A sum of squares for two coupled anharmonic coordinates

(a) A particle in two dimensions has H = −∇² + V with V = 9x⁴ + 2x²y² + 2y⁴ − y²/4 (ħ²/2m = 1). E₀ is its lowest energy. Enclose E₀ between a sum of squares and a Gaussian.
(b) As in (a), with V = 9x⁴ + 2x²y² + 2y⁴ − y².
(c) As in (a), with V = 9x⁴ + 2x²y² + 2y⁴ − 2y².

Bounds are rounded outwards (lower ones down, upper ones up). Gaps and percentages come from the rounded numbers as printed.

(a) For any real vector field W, H = ΣAᵢ†Aᵢ + U with Aᵢ = ∂ᵢ + Wᵢ and U = V + div W − |W|². So E₀ ≥ min U.

W = (3x/2, 3y/2) has div W = 3 and |W|² = 9x²/4 + 9y²/4, so
  U = 9x⁴ + 2x²y² + 2y⁴ − 9x²/4 − 5y²/2 + 3
    = 9(x² + y²/9 − 1/8)² + (17/9)(y² − 81/136)² + 1191/544
and E₀ ≥ 1191/544 > 2.18.

W = (2x, 4y/3) has div W = 10/3 and |W|² = 4x² + 16y²/9, so
  U = 9x⁴ + 2x²y² + 2y⁴ − 4x² − 73y²/36 + 10/3
    = 9(x² + y²/18 − 2/9)² + (71/36)(y² − 65/142)² + x²y² + 8437/3408
and E₀ ≥ 8437/3408 > 2.47.

Upper bound. Let ψ² be Gaussian with variances (α, β) and mean 0, so that its kinetic energy is 1/(4α) + 1/(4β). Here ⟨V⟩ = 27α² + 2αβ + 6β² − β/4. With α = 1/6 and β = 1/4, E₀ ≤ (3/2 + 1) + (3/4 + 1/12 + 3/8 − 1/16) = 175/48 < 3.65.

So 2.47 ≤ E₀ ≤ 3.65, a gap of 33% of the zero-point energy (3.57). Numerically (uncertified) E₀ ≈ 3.567. On the same scale the lower bounds 2.18 and 2.47 miss it by 39% and 31%, and the upper by 2.3%.

(b) W = (3x/2, 3y/2) has div W = 3 and |W|² = 9x²/4 + 9y²/4, so
  U = 9x⁴ + 2x²y² + 2y⁴ − 9x²/4 − 13y²/4 + 3
    = 9(x² + y²/18 − 1/8)² + (71/36)(y² − 225/284)² + x²y² + 921/568
and E₀ ≥ 921/568 > 1.62.

W = (2x, y) has div W = 3 and |W|² = 4x² + y², so
  U = 9x⁴ + 2x²y² + 2y⁴ − 4x² − 2y² + 3
    = 9(x² + y²/9 − 2/9)² + (17/9)(y² − 7/17)² + 38/17
and E₀ ≥ 38/17 > 2.23.

Upper bound. Here ⟨V⟩ = 27α² + 2αβ + 6β² − β. With α = 1/6 and β = 1/3, E₀ ≤ (3/2 + 3/4) + (3/4 + 1/9 + 2/3 − 1/3) = 31/9 < 3.45.

So 2.23 ≤ E₀ ≤ 3.45, a gap of 35% of the zero-point energy (3.47). Numerically (uncertified) E₀ ≈ 3.344. On the same scale the lower bounds 1.62 and 2.23 miss it by 50% and 32%, and the upper by 3.1%.

(c) W = (x, y) has div W = 2 and |W|² = x² + y², so
  U = 9x⁴ + 2x²y² + 2y⁴ − x² − 3y² + 2
    = 9(x² + y²/9 − 1/18)² + (17/9)(y² − 13/17)² + 59/68
and E₀ ≥ 59/68 > 0.86.

W = (2x, y) has div W = 3 and |W|² = 4x² + y², so
  U = 9x⁴ + 2x²y² + 2y⁴ − 4x² − 3y² + 3
    = 9(x² + y²/9 − 2/9)² + (17/9)(y² − 23/34)² + 115/68
and E₀ ≥ 115/68 > 1.69.

Upper bound. Here ⟨V⟩ = 27α² + 2αβ + 6β² − 2β. With α = 1/6 and β = 1/3, E₀ ≤ (3/2 + 3/4) + (3/4 + 1/9 + 2/3 − 2/3) = 28/9 < 3.12.

So 1.69 ≤ E₀ ≤ 3.12, a gap of 41% of the zero-point energy (3.51). Numerically (uncertified) E₀ ≈ 3.007. On the same scale the lower bounds 0.86 and 1.69 miss it by 61% and 38%, and the upper by 3.2%.